Effective mass along ∇x from the ground state's density, in a simple cubic lattice with space group Pm3̄n

In the infinite continuum, H = −∇² + (∇²√ρ)/√ρ has ground state √ρ, where

ρ = 1 + 0.1 C₁ + 0.4 C₂
C₁ = cos 2x cos y − cos 2x cos z + cyclic
C₂ = cos 2x cos 2y cos 2z

For small k along ∇x the lowest band is φ|k|². Bound φ = m/m*, which is also a mean-field condensate's superfluid fraction at this density. “+ cyclic” adds the two images, under x → y → z → x, of all the terms before it in its sum.

Bounds are rounded outwards (lower ones down, upper ones up). Percentages come from the printed numbers.

For periodic u, the state √ρ exp(iκ(x + u)) has energy κ²J, where J = ⟨ρ|∇(x + u)|²⟩ is a mean over the cell. The best u is exact to order κ², so φ = min J. Subdividing the cell proves 0.19 ≤ ρ ≤ 1.43, so φ ≥ 0.19. By Cauchy–Schwarz, any conserved current also gives a lower bound. A uniform one gives φ ≥ 1/⟨1/ρ⟩ ≥ 0.94, and straight streamlines (Leggett) the mean of each line's harmonic mean, φ ≥ 0.96. At fixed x, ρ averages to 1, so no u(x) improves on φ ≤ 1.

Any u has a residual r = ∇·ρ∇(x + u), and correcting it would lower J by exactly ⟨r (−∇·ρ∇)⁻¹ r⟩. Replacing ρ there by its extremes puts the minimum between J − R/0.19 and J − R/1.43, where R = ⟨r (−∇²)⁻¹ r⟩. These 29 waves are needed, with −∇²f = tf:

wave | t | mean square
f₁ = sin 2x cos y − sin 2x cos z | 5 | 1/2
f₂ = sin x cos 2y − sin x cos 2z | 5 | 1/2
f₃ = sin 2x cos 2y cos 2z | 12 | 1/8
f₄ = sin x cos y + sin x cos z | 2 | 1/2
f₅ = sin 2x | 4 | 1/2
f₆ = sin 2x cos y cos z | 6 | 1/8
f₇ = sin x cos 2y cos z + sin x cos y cos 2z | 6 | 1/4
f₈ = sin 2x cos 2y + sin 2x cos 2z | 8 | 1/2
f₉ = sin 3x cos y + sin 3x cos z | 10 | 1/2
f₁₀ = sin x cos 3y + sin x cos 3z | 10 | 1/2
f₁₁ = sin 3x cos 2y − sin 3x cos 2z | 13 | 1/2
f₁₂ = sin 2x cos 3y − sin 2x cos 3z | 13 | 1/2
f₁₃ = sin 3x cos 2y cos z + sin 3x cos y cos 2z | 14 | 1/4
f₁₄ = sin 2x cos 3y cos z + sin 2x cos y cos 3z | 14 | 1/4
f₁₅ = sin x cos 3y cos 2z + sin x cos 2y cos 3z | 14 | 1/4
f₁₆ = sin 4x | 16 | 1/2
f₁₇ = sin 4x cos y cos z | 18 | 1/8
f₁₈ = sin 3x cos 3y + sin 3x cos 3z | 18 | 1/2
f₁₉ = sin x cos 4y cos z + sin x cos y cos 4z | 18 | 1/4
f₂₀ = sin 4x cos 2y + sin 4x cos 2z | 20 | 1/2
f₂₁ = sin 2x cos 4y + sin 2x cos 4z | 20 | 1/2
f₂₂ = sin 4x cos 2y cos z − sin 4x cos y cos 2z | 21 | 1/4
f₂₃ = sin 2x cos 4y cos z − sin 2x cos y cos 4z | 21 | 1/4
f₂₄ = sin x cos 4y cos 2z − sin x cos 2y cos 4z | 21 | 1/4
f₂₅ = sin 4x cos 3y cos 2z − sin 4x cos 2y cos 3z | 29 | 1/4
f₂₆ = sin 3x cos 4y cos 2z − sin 3x cos 2y cos 4z | 29 | 1/4
f₂₇ = sin 2x cos 4y cos 3z − sin 2x cos 3y cos 4z | 29 | 1/4
f₂₈ = sin 4x cos 4y + sin 4x cos 4z | 32 | 1/2
f₂₉ = sin 4x cos 4y cos 4z | 48 | 1/8

∇x·∇C₁ = −2 f₁ + f₂ and ∇x·∇C₂ = −2 f₃. So u = 0 has r = −0.2 f₁ + 0.1 f₂ − 0.8 f₃ and R = 0.2²×(1/2)/5 + 0.1²×(1/2)/5 + 0.8²×(1/8)/12 ≈ 0.011667, giving 0.938 ≤ φ ≤ 0.992, which gains nothing from below. Next vary u in f₁, f₂ and f₃.

−∇·(C₁∇f₁) = −6 f₃ − (1/4) f₄ + 3 f₆ + (3/2) f₇ − 2 f₈ − (5/4) f₉ − (5/4) f₁₀ + (7/2) f₁₃ + (7/2) f₁₄ + 4 f₁₆ − 9 f₁₇ − (9/4) f₁₈ + (5/2) f₂₀
−∇·(C₂∇f₁) = −(7/4) f₂₂ + (11/4) f₂₅
−∇·(C₁∇f₂) = 6 f₃ + (1/4) f₄ − f₅ + (5/4) f₉ − (5/4) f₁₀ − (7/2) f₁₃ − (7/2) f₁₅ + (9/4) f₁₈ + (9/2) f₁₉ − (5/2) f₂₁
−∇·(C₂∇f₂) = −(1/4) f₂ − (3/4) f₁₁ − (7/4) f₂₄ + (11/4) f₂₆
−∇·(C₁∇f₃) = −(3/2) f₁ + (3/2) f₂ + (5/2) f₁₁ − (5/2) f₁₂ − (7/2) f₂₂ + (7/2) f₂₃ − (7/2) f₂₄ + (9/2) f₂₅ − (9/2) f₂₆ + (9/2) f₂₇
−∇·(C₂∇f₃) = f₁₆ + 2 f₂₈ + 3 f₂₉

With coefficients c₁, c₂ and c₃, J = 1 + 0.2 c₁ − 0.1 c₂ + 0.2 c₃ + 2.5 c₁² − 0.15 c₁c₃ + 2.45 c₂² + 0.15 c₂c₃ + 1.5 c₃². Near its minimum, u = −0.042 f₁ + 0.023 f₂ − 0.07 f₃ has J ≈ 0.98767 and
r = −0.0005 f₁ − 0.0022 f₂ + 0.001 f₃ − 0.001625 f₄ + 0.0023 f₅ + 0.0126 f₆ + 0.0063 f₇ − 0.0084 f₈ − 0.008125 f₉ − 0.002375 f₁₀ + 0.0244 f₁₁ − 0.0175 f₁₂ + 0.02275 f₁₃ + 0.0147 f₁₄ + 0.00805 f₁₅ + 0.0448 f₁₆ − 0.0378 f₁₇ − 0.014625 f₁₈ − 0.01035 f₁₉ + 0.0105 f₂₀ + 0.00575 f₂₁ − 0.0539 f₂₂ + 0.0245 f₂₃ − 0.0084 f₂₄ + 0.0777 f₂₅ − 0.0568 f₂₆ + 0.0315 f₂₇ + 0.056 f₂₈ + 0.084 f₂₉.
Then R ≈ 0.000346 (its largest parts being 18% from f₁₆, 15% from f₂₅ and 14% from f₂₈), so 0.9858 ≤ φ ≤ 0.9875. The best u has the symmetry of ∇x·∇ρ, and all such waves up to a cutoff give:

symmetrized waves in u | J ≤ | φ ≥ | φ ≤ | width/(1 − φ) | time
12 with t ≤ 12 | 0.9877 | 0.9858 | 0.9875 | 13% | 0.9 ms
27 with t ≤ 20 | 0.9876 | 0.9862 | 0.9874 | 9.4% | 1 ms
60 with t ≤ 35 | 0.98727 | 0.98702 | 0.98724 | 1.7% | 1 ms
134 with t ≤ 61 | 0.987209 | 0.987180 | 0.987205 | 0.20% | 2 ms
296 with t ≤ 104 | 0.9872012 | 0.9871972 | 0.9872007 | 0.027% | 5 ms
436 with t ≤ 134 | 0.98720026 | 0.98719926 | 0.98720013 | 0.0068% | 11 ms

So 1.01296583 ≤ m*/m ≤ 1.01296673. Second order in ρ − 1 gives 1 − 0.011667, which is provably too high, by about 8.9% of 1 − φ.

Changing the modulation gives:

ρ | second order | certified φ
1 + 0.05 C₁ + 0.2 C₂ | 0.9971 | [0.9969, 0.9970]
1 − 0.05 C₁ − 0.2 C₂ | 0.9971 | [0.9971, 0.9972]
1 + 0.4 C₂ | 0.9933 | [0.9932, 0.9933]
1 + 0.1 C₁ | 0.9950 | [0.9949, 0.9950]